Lower bounds from smaller clusters, for charges (+3, −1, +1, −3) of masses (5, 3, 1, 1) in a plane

Four point charges move in a continuous plane, with H = Σ pᵢ²/2mᵢ + Σᵢ<ⱼ qᵢqⱼ/rᵢⱼ and ħ = 1. Particles 1 to 4 have charges +3, −1, +1, −3 and masses 5, 3, 1, 1. E is the bottom of the spectrum, at zero total momentum. Labels such as 12 name groups of particles. Bound E by splitting H.

Bounds are rounded outwards (lower ones down, upper ones up). Gaps, and percentages of them, come from the printed numbers.

If H is split into pieces, E is at least the sum of their ground energies. An attraction −g/r with kinetic energy νk²/2, where the momentum k is conjugate to the separation, has the ground energy −2g²/ν. An isolated pair has ν = 1/mᵢ + 1/mⱼ:
attracting pairs | g | ν | energy alone
12 | 3 | 8/15 | −33.75
14 | 9 | 1.2 | −135
23 | 1 | 4/3 | −1.5
34 | 3 | 2 | −9

Drop the repulsions (13, 24) and divide each particle's kinetic energy equally among its attractions. Rounded down, the pairs get ν₁₂ = 4/15; ν₁₄ = 0.6; ν₂₃ = 2/3; ν₃₄ = 1, so E ≥ −2[9/(4/15) + 81/0.6 + 1/(2/3) + 9/1] = −358.50. Better, particle 1 gives 0.25 to 12 and 0.75 to 14; 2 gives all to 12; 3 gives 0.25 to 23 and 0.75 to 34; 4 gives all to 14. Then ν₁₂ = 0.3833; ν₁₄ = 1.15; ν₂₃ = 0.25; ν₃₄ = 0.75, and E ≥ −2[9/0.3833 + 81/1.15 + 1/0.25 + 9/0.75] ≥ −219.84.

At zero total momentum p₁ can be eliminated, and any combination Σcₙpₙ with cⱼ − cᵢ = 1 (and c₁ = 0) is conjugate to the separation of i and j. A semidefinite program picks
k₁₂ = p₂ + 0.32p₃ + 0.09p₄, ν₁₂ = 0.497
k₁₄ = 0.14p₂ + 0.24p₃ + p₄, ν₁₄ = 1.178
k₂₃ = −0.15p₂ + 0.85p₃ + 0.01p₄, ν₂₃ = 0.348
k₃₄ = −0.05p₂ − 0.89p₃ + 0.11p₄, ν₃₄ = 1.041
To three decimals, Σνk² is 0.531p₂² + 1.195p₃² + 1.195p₄² + 0.401p₂·p₃ + 0.407p₂·p₄ + 0.396p₃·p₄, and twice the kinetic energy is 0.533p₂² + 1.2p₃² + 1.2p₄² + 0.4p₂·p₃ + 0.4p₂·p₄ + 0.4p₃·p₄. Unrounded, the latter minus the former is positive semidefinite. So E ≥ −2[9/0.497 + 81/1.178 + 1/0.348 + 9/1.041] ≥ −196.78.

A triple can also keep part of a repulsion. Each takes a positive part of the kinetic form, which fixes its three ν (rounded here, with their shares of the isolated values; the rest of each is spent in triples that lack that pair). Its energy is at least inf (hφ)/φ for its Hamiltonian h and any φ > 0 (Barta). Here log φ is a polynomial of 255 terms in compactified distances, and Bernstein expansions verify the infimum. With optimized shares:
124: potential −2.97/r₁₂ − 5.4/r₁₄ + 3/r₂₄, with ν₁₂ = 0.5003 (94%), ν₁₄ = 0.7155 (60%), ν₂₄ = 0.8158 (61%). Its pair 14 alone would have −81.51, and the triple is above −82.304.
123: potential −0.03/r₁₂ − 0.71/r₂₃ + 0.06/r₁₃, with ν₁₂ = 0.02190 (4.1%), ν₂₃ = 0.67911 (51%), ν₁₃ = 0.47614 (40%). Its pair 23 alone would have −1.485, and the triple is above −1.528.
234: potential −0.29/r₂₃ − 0.03/r₃₄, with ν₂₃ = 0.2959 (22%), ν₃₄ = 0.2340 (12%), ν₂₄ = 0.0062 (0.47%). Its pair 23 alone would have −0.568, and the triple is above −0.661.
134: potential −3.6/r₁₄ − 2.97/r₃₄ + 2.94/r₁₃, with ν₁₄ = 0.4845 (40%), ν₃₄ = 0.8838 (44%), ν₁₃ = 0.3073 (26%). Its pair 14 alone would have −53.50, and the triple is above −53.888.
So E ≥ −82.304 − 1.528 − 0.661 − 53.888 ≥ −138.39.

From above, 200 correlated Gaussians give E ≤ −136.79, in ball arithmetic. Relative to that energy:
pieces | E ≥ | gap | seconds
pairs, equal shares | −358.50 | 162% | –
pairs, tuned shares | −219.84 | 61% | –
pairs, mixed momenta | −196.78 | 44% | 0.02
triples | −138.39 | 1.2% | 80
Thus −138.39 ≤ E ≤ −136.79, from the row for triples. Triples close 97% of the gap that pairs leave.

The rest is uncertified. The triples' own trial energies add up to −137.60, so up to about 49% of their gap comes from bounding them, and the rest from the splitting. With the repulsions dropped, the best triples would give about −194. In the Gaussian state the repulsion is 6.69 (13) and 12.2 (24), or 31% of the pairs' gap of 59.99. Each triple's mean in that state exceeds its bound. The last column is the loss, relative to |E|, of the best splitting without that triple and its copies.
triple | mean | excess, over all copies | loss without it
124 | −81.668 | 0.636 | 24%
123 | −1.304 | 0.224 | under 0.5%
234 | −0.576 | 0.085 | under 0.5%
134 | −53.249 | 0.639 | 11%

The relaxations' optimal ⟨1/r⟩, beside the Gaussian state's:
pairs | coupling | pairs' optimum | triples' optimum | Gaussians
12 | −3 | 24.1 | 6.6 | 5.02
13 | +3 | dropped | 2.8 | 2.23
14 | −9 | 30.6 | 29 | 29.7
23 | −1 | 11.5 | 4.0 | 3.10
24 | +3 | dropped | 4.9 | 4.07
34 | −3 | 11.5 | 3.3 | 2.30